The spinless Salpeter equation for a particle of mass 0.5 in a power-law potential

In the continuum in three dimensions (ħ = c = 1), H = √(p² + 0.25) + V(r), with V = √r. Bound the lowest level E for ℓ = 0, 1 and 3. Gaps are relative to the kinetic energy, without the rest mass.

Bounds are rounded outwards (lower ones down, upper ones up). Gaps and other percentages come from the printed numbers.

Two local substitutes for the root give lower bounds. One is Herbst's inequality, which in the sector ℓ is |p| ≥ C/r with C = 2Γ(ℓ/2 + 1)²/Γ(ℓ/2 + ½)². It's applied after √(p² + 0.25) ≥ s|p| + 0.5√(1 − s²) for any s in [0, 1]. The other uses that the square root is operator monotone: for any φ(r), 0.25 + p² ≥ M = 0.25 + φ′ + (2ℓ + 2)φ/r − φ², so H ≥ V + √M if M ≥ 0. From above, the root lies below each tangent (0.25 + p² + μ²)/(2μ), which gives a Schrödinger operator, and Ritz's method can take it exactly in momentum space. All bounds are proved in interval arithmetic. Brackets show the gap to the best bound on the other side.

For ℓ = 0, where the kinetic energy is about 0.424 (uncertified):
- With C = 2/π and s = 0.79, V + 0.79C/r ≥ 1.5029, with its minimum at r ≈ 1.0, and the mass adds about 0.3066, so E ≥ 1.809 (86%).
- φ = 0.5r/√(0.04 + r²) gives M = 0.25 + 1.5/√(0.04 + r²) − 0.25r²/(0.04 + r²) − 0.5r²/(0.04 + r²)^(3/2) and E ≥ 2.004 (40%), tightest at r ≈ 1.0.
- φ = 0.14r/√(0.04 + r²) + 0.7r e^(−0.5r) gives M = 0.25 + 0.42/√(0.04 + r²) + 2.1e^(−0.5r) − 0.35r e^(−0.5r) − 0.0196r²/(0.04 + r²) − 0.196r²e^(−0.5r)/√(0.04 + r²) − 0.14r²/(0.04 + r²)^(3/2) − 0.49r²e^(−r) and E ≥ 2.102 (17%), tightest at r ≈ 1.8.
- The best φ solves a Klein–Gordon problem: a validated node count shows 0.25 + p² ≥ max(2.15 − V, 0)², so E ≥ 2.150 (5.3%).
- The nonrelativistic tangent μ = 0.5 adds 0.5 to the level of p² + V, at most 1.8334, so E ≤ 2.334 (43%).
- The tangent μ = 0.92 adds about 0.5959 to the level of p²/1.84 + V, at most 1.6230, so E ≤ 2.219 (16%).
- The radial function e^(−0.88r) has ⟨V⟩ = 75√11 √π/352 ≈ 1.2525 and ⟨p²⟩ = 0.7744, so Jensen's inequality would put its kinetic term below 1.0122. Its momentum density, ∝ p²/(p² + 0.7744)⁴, gives about 0.9279, so E ≤ 2.181 (7.3%).
- Polynomials of 4, 6 and 8 terms times e^(−1.2r) give E ≤ 2.17244, 2.17242 and 2.17242 (0.8 s).
So 2.150 ≤ E ≤ 2.17242, a gap of 5.3%. The last Ritz step gained under 0.1% of that.

For ℓ = 1, where the kinetic energy is about 0.537 (uncertified):
- With C = π/2 and s = 0.86, V + 0.86C/r ≥ 2.0891, with its minimum at r ≈ 1.9, and the mass adds about 0.2551, so E ≥ 2.344 (45%).
- φ = 10/(10 + r) gives M = 0.25 + 40/(r(10 + r)) − 110/(10 + r)² and E ≥ 2.483 (20%), tightest at r ≈ 2.2.
- φ = 5/(10 + r) + 5.46r/(25 + r²) gives M = 0.25 + 20/(r(10 + r)) + 27.3/(25 + r²) − 30/(10 + r)² − 54.6r/((10 + r)(25 + r²)) − 40.7316r²/(25 + r²)² and E ≥ 2.558 (5.6%), tightest at r ≈ 2.0.
- The best φ gives E ≥ 2.577 (2.1%).
- The nonrelativistic tangent μ = 0.5 adds 0.5 to the level of p² + V, at most 2.3005, so E ≤ 2.801 (42%).
- The tangent μ = 1.04 adds about 0.6402 to the level of p²/2.08 + V, at most 1.9871, so E ≤ 2.628 (9.5%).
- The radial function r e^(−0.99r) has ⟨V⟩ = 525√22 √π/2816 ≈ 1.5499 and ⟨p²⟩ = 0.9801, so Jensen's inequality would put its kinetic term below 1.1091. Its momentum density, ∝ p⁴/(p² + 0.9801)⁶, gives about 1.0443, so E ≤ 2.595 (3.4%).
- Polynomials of 4, 6 and 8 terms times r e^(−1.5r) give E ≤ 2.58817, 2.58813 and 2.58813 (1 s).
So 2.577 ≤ E ≤ 2.58813, a gap of 2.1%. The last Ritz step gained under 0.1% of that.

For ℓ = 3, where the kinetic energy is about 0.698 (uncertified):
- With C = 9π/8 and s = 0.9, V + 0.9C/r ≥ 2.7793, with its minimum at r ≈ 3.4, and the mass adds about 0.2179, so E ≥ 2.997 (22%).
- φ = 14/(10 + r) gives M = 0.25 + 112/(r(10 + r)) − 210/(10 + r)² and E ≥ 3.081 (10%), tightest at r ≈ 3.7.
- φ = 1.1/(10 + r) + 0.53r e^(−0.2r) gives M = 0.25 + 4.77e^(−0.2r) − 0.106r e^(−0.2r) + 8.8/(r(10 + r)) − 0.2809r²e^(−0.4r) − 1.166r e^(−0.2r)/(10 + r) − 2.31/(10 + r)² and E ≥ 3.136 (2.5%), tightest at r ≈ 4.2.
- The best φ gives E ≥ 3.1489 (0.68%).
- The nonrelativistic tangent μ = 0.5 adds 0.5 to the level of p² + V, at most 2.95446, so E ≤ 3.4545 (44%).
- The tangent μ = 1.2 adds about 0.70417 to the level of p²/2.4 + V, at most 2.47991, so E ≤ 3.1841 (5.0%).
- The radial function r³ e^(−1.1r) has ⟨V⟩ = 9945√55 √π/65536 ≈ 1.99472 and ⟨p²⟩ = 1.21, so Jensen's inequality would put its kinetic term below 1.20831. Its momentum density, ∝ p⁸/(p² + 1.21)¹⁰, gives about 1.16425, so E ≤ 3.1590 (1.4%).
- Polynomials of 4, 6 and 8 terms times r³ e^(−1.5r) give E ≤ 3.153660, 3.153641 and 3.153641 (1 s).
So 3.1489 ≤ E ≤ 3.153641, a gap of 0.68%. The last Ritz step gained under 0.1% of that.

The step from ℓ = 0 to ℓ = 1 is therefore between 0.404 and 0.439.